Orientation of 3,3,3-trifluoropropyne in 100 kV/cm and 40 GW/cm²

Treat 3,3,3-trifluoropropyne (SMILES C#CC(F)(F)F) as a rigid symmetric top with B = 2.858 GHz. A static field of 100 kV/cm acts on its dipole of 2.43 D, and a nonresonant laser of 40 GW/cm², polarized along that field, acts on its polarizability anisotropy of 3 Å³ (B3LYP/def2-SVPD). The coupling is 0.5034 GHz per D·kV/cm and 0.3163 GHz per Å³·GW/cm². In units of B, rounded, with constants dropped and nuclear spin ignored,

H = J² − 42.8 cos θ − 13.3 cos²θ,

where θ is the angle between axis and field. The angular momentum J has projection M = 2 on the field and K = −2 on the axis. Bound the lowest energy E in this sector, and its ⟨cos θ⟩. All claims are about this model, not about experiment.

Bounds, including derived ones and the tabulated min U and max U, are rounded outwards (lower ones down, upper ones up). Slacks come from the printed numbers.

Put c = cos θ and write the state's θ dependence as (1 − c)²f(c). Then H takes f to −(1 − c²)f″ + (4 + 6c)f′ + (6 − 42.8c − 13.3c²)f. Dropping the derivatives gives E ≥ −50.10, from c = 1. The field-free state f = 1 has ⟨c⟩ = −2/3 and ⟨c²⟩ = 11/21, so E ≤ 27.57.

For f = exp(∫W dc) the local energy is

U = 6 − 42.8c − 13.3c² + (4 + 6c)W − (1 − c²)(W′ + W²),

and Barta's inequalities put E between its least and greatest values on [−1, 1]. The least is concave in W, so finding a good polynomial W is a convex problem.

W = 5 gives U = 1 − 12.8c + 11.7c², with minimum −2.501 at c = 0.55.

W = 5.394 − 0.593c gives U ≈ −0.9262 − 6.4107c + 11.2926c² − 6.3973c³ + 0.3516c⁴, with minima −2.093 at c = 0.45 and −2.090 at c = 1.

W = 5.6089 − 1.182c + 0.408c² gives U ≈ −1.84216 − 1.43116c + 5.54377c² − 9.03093c³ + 5.80752c⁴ − 0.96451c⁵ + 0.16646c⁶, with minima −1.9728 at c = 0.25 and −1.9736 at c = 0.68.

In the table, Ritz's upper bound uses a polynomial f of one degree more than W. Degree 25 gives E ≤ −1.95646962, which is 29.5 below the field-free state's energy. Slack is the distance from min U up to that bound, relative to 29.5. The moments are those of the dual optimum, an uncertified distribution on the lowest points of U.

degree of W | min U | slack | max U | Ritz | ⟨c⟩ | ⟨c²⟩ | time
0 | −2.51 | 1.9% | 26 | 16 | 0.533 | 0.284 | 30 ms
1 | −2.10 | 0.49% | 24 | 6.8 | 0.521 | 0.305 | 60 ms
2 | −1.974 | 0.059% | 22 | 1.6 | 0.520 | 0.311 | 70 ms
3 | −1.9619 | 0.018% | 20 | −0.8 | 0.520 | 0.312 | 100 ms
5 | −1.95691 | 0.0015% | 17 | −1.921 | 0.520 | 0.312 | 200 ms
7 | −1.956530 | 0.00020% | 14 | −1.95618 | 0.520 | 0.312 | 300 ms
10 | −1.9564752 | 1.9×10⁻⁵% | 10 | −1.95646959 | 0.520 | 0.312 | 400 ms

The state of degree 25 has ⟨c⟩ = 0.520 and ⟨c²⟩ = 0.312. Altogether −1.9564752 ≤ E ≤ −1.95646962, or about −5.592 GHz for 3,3,3-trifluoropropyne. Barta's lower bound is closer than Ritz's upper one at degree 0, 1, 2, 3, 5 and 7. The constant W = 42.8/6 would make U flat, and the bound exact, if the cos²θ coupling were W² ≈ 50.9 in place of 13.3.

E is concave in the coupling x = 42.8 of cos θ, with slope −⟨cos θ⟩. Lower bounds on either side (each from its own W), with the Ritz bound at x (rounded up), therefore enclose the slope. W of degree 0 gives E ≥ 2.5 at x = 32.8 and E ≥ −8.1 at 52.8, so (2.5 + 1.9)/10 ≤ ⟨cos θ⟩ ≤ (−1.9 + 8.1)/10, or 0.44 ≤ ⟨cos θ⟩ ≤ 0.62. W of degree 1 gives E ≥ 2.82 at x = 32.8 and E ≥ −7.53 at 52.8, so (2.82 + 1.95)/10 ≤ ⟨cos θ⟩ ≤ (−1.95 + 7.53)/10, or 0.477 ≤ ⟨cos θ⟩ ≤ 0.558. W of degree 10 gives E ≥ −1.940883 at x = 42.77 and E ≥ −1.972073 at 42.83, so (−1.940883 + 1.956469)/0.03 ≤ ⟨cos θ⟩ ≤ (−1.956469 + 1.972073)/0.03, or 0.51953 ≤ ⟨cos θ⟩ ≤ 0.52014. The mean dipole of 3,3,3-trifluoropropyne along the field is between 1.2624 and 1.2640 D.

Gaps and ratios use the printed bounds unless stated. Intermediate decimals and uncertified values are each rounded from full precision. The final lower bound is the table's at degree 10.